Bounds on the spin states of two spin-1/2 ions joined by two ligands at 95°

The cluster has six orbitals and 10 electrons, with model parameters in eV:
- ions A and B: orbital d₁ at ε = 1; U = 4
- ligands L and M: orbitals x and y at ε = −8; U = 4, J = 0.8
Each atom has Σ εᵢnᵢ + U Σ nᵢ↑nᵢ↓, plus Kanamori's (U − 5J/2)nᵢnⱼ − 2J Sᵢ·Sⱼ + J(c†ᵢ↑c†ᵢ↓cⱼ↓cⱼ↑ + h.c.) for each pair of its orbitals. The hopping −t Σσ (c†ᵢσ cⱼσ + h.c.) has t = 0.74 for A(d₁)–L(x) and A(d₁)–M(x); t = −0.74 for B(d₁)–L(x) and B(d₁)–M(x); t = 0.68 for A(d₁)–L(y), B(d₁)–L(y), A(d₁)–M(y) and B(d₁)–M(y).

E(S) is this finite model's lowest energy with total spin S, measured from −30 eV, the rounded minimum without hopping. Which spin is lowest, and how much of the Hilbert space does a proof need?

Bounds are rounded outwards (lower ones down, upper ones up, after a tiny safety margin that can shift even round values). Differences and percentages come from the printed numbers, and those marked ≤ are rounded up.

Write n(s) for an atom with n electrons and spin s. The atomic multiplets used below are
- A and B: 0(0) at 0; 1(1/2) at 1; 2(0) at 6
- L and M: 2(1) at −14.4; 2(0) at −12.8 and −11.2; 3(1/2) at −16; 4(0) at −16

Sort the states of spin S into classes by the multiplet on each atom, merging classes that differ by a symmetry of the bond pattern. If a state's parts have lengths xₖ, then ⟨H⟩ ≥ Σ fₖxₖ² − 2Σ τₖₗxₖxₗ, where fₖ is class k's atomic energy and τₖₗ, for l < k, is the norm of the hopping between two classes. So this comparison matrix's lowest eigenvalue bounds E(S) from below. The matrix has six classes for S = 0 and four classes for S = 1.

class | A L M B | f | τ to earlier rows, S = 0 | τ to earlier rows, S = 1 | x² at the bound, S = 1 | true weight
1 | 1(1/2) 4(0) 4(0) 1(1/2) | 0 | – | – | 0.874 | 0.875
2 | 2(0) 4(0) 4(0) 0(0) | 4 | – | no such state | – | –
3 | 2(0) 4(0) 3(1/2) 1(1/2) | 5 | 2.01 to 1, 2.01 to 2 | 2.01 to 1 | 0.122 | 0.121
4 | 2(0) 3(1/2) 3(1/2) 2(0) | 10 | 1.48 to 3 | 1.48 to 3 | 0.002 | 0.002
5 | 2(0) 4(0) 2(1) 2(0) | 11.6 | no such state | 1.42 to 3 | 0.002 | 0.002
6 | 2(0) 4(0) 2(0) 2(0) | 13.2 | 1.42 to 3 | no such state | – | –
7 | 2(0) 4(0) 2(0) 2(0) | 14.8 | 1.42 to 3 | no such state | – | –

With their entries unrounded, the matrices' lowest eigenvalues are at least −0.88194 and −0.75049. Next, keep all states below a cut in f. Alone they give an upper bound. Keeping their coupling to the rest, whose own block is replaced by floors from its comparison matrix, gives a lower bound. For S = 1 the cuts keep 1 and 9 of 15 states. The last row is a verified diagonalization, and the others took 0.05 s in all.

method | E(0) | E(1)
classes by charge alone | ≥ −0.86399 | ≥ −0.75049
classes by multiplet | ≥ −0.88194 | ≥ −0.75049
cut at 1 eV | [−0.882, 0.001] | [−0.751, 0.001]
cut at 6 eV | [−0.74755, −0.70859] | [−0.74828, −0.70780]
all states | [−0.747547, −0.747546] | [−0.748273, −0.748272]

For S = 1 the multiplet bound misses the last row's upper end by 0.002218 eV, or 0.30% of |E(1)|, which measures the gain from hopping. Making the true state's couplings between classes all negative changes nothing, so the slack comes from its parts not attaining the norms and floors. Finer classes needn't help: for S = 0, splitting the charge classes by multiplet lowers the bound. The ground state is a triplet, and the singlet is 0.725 to 0.727 meV higher. Given its upper bound, the rows down to the cut at 6 eV already exclude the other spin shown. Comparing the bounds by multiplet with each other would wrongly favour S = 0.

With every hopping scaled, the bound by multiplet and a numerical eigenvector give these brackets.

factor | E(0) | E(1) | width/|E(1)|
0.25 | [−0.05094, −0.05022] | [−0.05025, −0.05022] | ≤0.06%
0.5 | [−0.209, −0.197] | [−0.19799, −0.19780] | 0.096%
1.5 | [−2.012, −1.558] | [−1.5681, −1.5601] | 0.51%
2 | [−3.444, −2.547] | [−2.566, −2.548] | 0.71%